Onsager's bound for 48 ions in a round harmonic trap

48 classical point ions move in three dimensions: 15 of kind A (charge q = 1, stiffness s = 1), 30 of kind B (charge q = 1, stiffness s = 3) and 3 of kind C (charge q = 1, stiffness s = 8). A pair at distance r has the energy qq′/r, and the trap gives each particle qsρ²/2, where ρ is its distance from the centre. A charge 4 of the same sign is fixed at the centre. Enclose the lowest energy E₀.

Bounds are rounded outwards (lower ones down, upper ones up). Percentage gaps come from the printed bounds.

Onsager's idea is to smear each charge over a ball of radius a. By Newton's theorem that can only lower the repulsions, and it adds the self-energy 3q²/(5a). The result is a charged fluid, whose energy is convex in its density, so it can't lie below the fluid's equilibrium.

The fluid. A layer that encloses the charge y balances at ρ³ = y/s, and adds (3/2)(sy²)^(1/3) per unit charge, whose integral is 0.9(sy⁵)^(1/3). Stiffer kinds lie inside, with empty gaps between them.
kind | y | ρ | energy
C | 4 to 7 | 0.794 to 0.956 | 27.964
B | 7 to 37 | 1.326 to 2.31 | 500.027
A | 37 to 52 | 3.332 to 3.733 | 282.247
The total is 810.238.

Smearing also raises a particle's trap energy by (3/10)qsa². The two costs are least at a³ = q/s, when the ball has the fluid's density, and then total 0.9q²/a. The table uses the unrounded a.
kind | a | cost each | cost in all
A | 1 | 0.9 | 13.500
B | 0.6934 | 1.29802 | 38.941
C | 0.5 | 1.8 | 5.400
Subtracting 57.841 gives E₀ ≥ 752.39.

The best of 300 numerical descents gives 752.39 ≤ E₀ ≤ 759.99. Its particles lie at these ρ:
kind | fluid | crystal | 2a | median distance to the nearest particle of any kind
A | 3.33–3.73 | 15 at 3.48 | 2.00 | 1.83
B | 1.33–2.31 | 30 at 1.80–1.91 | 1.39 | 1.18
C | 0.79–0.96 | 3 at 0.84 | 1.00 | 1.18

Overlapping balls account for 0.5% of the gap (uncertified, from unrounded values): 75 BB pairs within 1.39, the closest at 1.13 (0.5%) and 3 BC pairs within 1.19, the closest at 1.18 (under 0.1%). The rest is the smeared crystal's energy above the fluid's. Relative to the correlation energy, 50.25, by which the crystal undercuts the 810.238 of the fluid, the gap is 15%. Other shapes, each at its best size, do no better:
smearing | lower bound | gap
hollow spheres | 749.5 | 21%
Gaussian clouds | 750.43 | 19%
balls of one radius, 0.719 | 750.17 | 20%

By the virial theorem the trap holds a third of E₀, so in any ground state its energy is between 250.79 and 253.33.